The saturation field of the spin-½ Heisenberg chain with pendant triangles

Each cell n ∈ ℤ has spins aₙ, bₙ and cₙ of length ½ (ħ = 1), and

H = H₀ − h Sᶻ_total, with H₀ = Σₙ [−aₙ·aₙ₊₁ + aₙ·bₙ + aₙ·cₙ + bₙ·cₙ].

Bracket h_sat, the least h at which the polarized state is a ground state.

Upper bounds are rounded up, after adding a tiny safety margin.

The polarized state has ⟨H₀⟩ = −1/4 + 3 × 1/4 = 0.5 per cell. A magnon (one spin lowered by a step) of momentum k costs an eigenvalue of h + T, where the Hermitian matrix T has

T_aa = −cos k, T_bb = −1, T_cc = −1, T_ab = 0.5, T_ac = 0.5, T_bc = 0.5.

With u = cos k, det(h + T) = (h − 1.5)(h² − uh − 0.5h + 0.5u − 0.5). The largest root in h is the same at every k (a flat band). Below it a magnon lowers the energy, so h_sat ≥ h₁ = 1.5.

For each spin let ν = ½ − Sᶻ and β = S⁺. Then, summing the quadratic form over sites, H = const + β†(h + T)β + V, with

V = Σₙ [−ν(aₙ)ν(aₙ₊₁) + ν(aₙ)ν(bₙ) + ν(aₙ)ν(cₙ) + ν(bₙ)ν(cₙ)].

At h = 1.5, with |A|² = A†A, β†(h + T)β = Σₙ [(1/2) |a⁺ₙ + b⁺ₙ + c⁺ₙ|² + (1/2) |a⁺ₙ − a⁺ₙ₊₁|²]. Magnons attract through ν(aₙ)ν(aₙ₊₁), so h₁ might not suffice.

From above, H is the sum of the translates of

K = −a₁·a₂ + a₁·b₁ + a₁·c₁ + b₁·c₁ − h[(1/2) (aᶻ₁ + aᶻ₂) + bᶻ₁ + cᶻ₁],

whose polarized state lies below all its states with 1, 2, 3 and 4 magnons beyond h ≈ 2.00000, 1.283, 0.750 and 0.000, so h_sat ≤ 2.00001. Adding to K the best terms that cancel between translates gives 1.50001.

So 1.5 ≤ h_sat ≤ 1.50001, which is within 0.00001 of h₁. The upper bound comes from K with the best terms added, by a separate certificate that is not printed.

With coupling g on aₙ·bₙ + aₙ·cₙ + bₙ·cₙ, the cluster a₁…c₂ confirms each h₁ as h_sat to 0.00001:

g | h₁ | reached at
0.25 | 0.375 | every k
0.5 | 0.75 | every k
1.5 | 2.25 | every k
2 | 3 | every k
3 | 4.5 | every k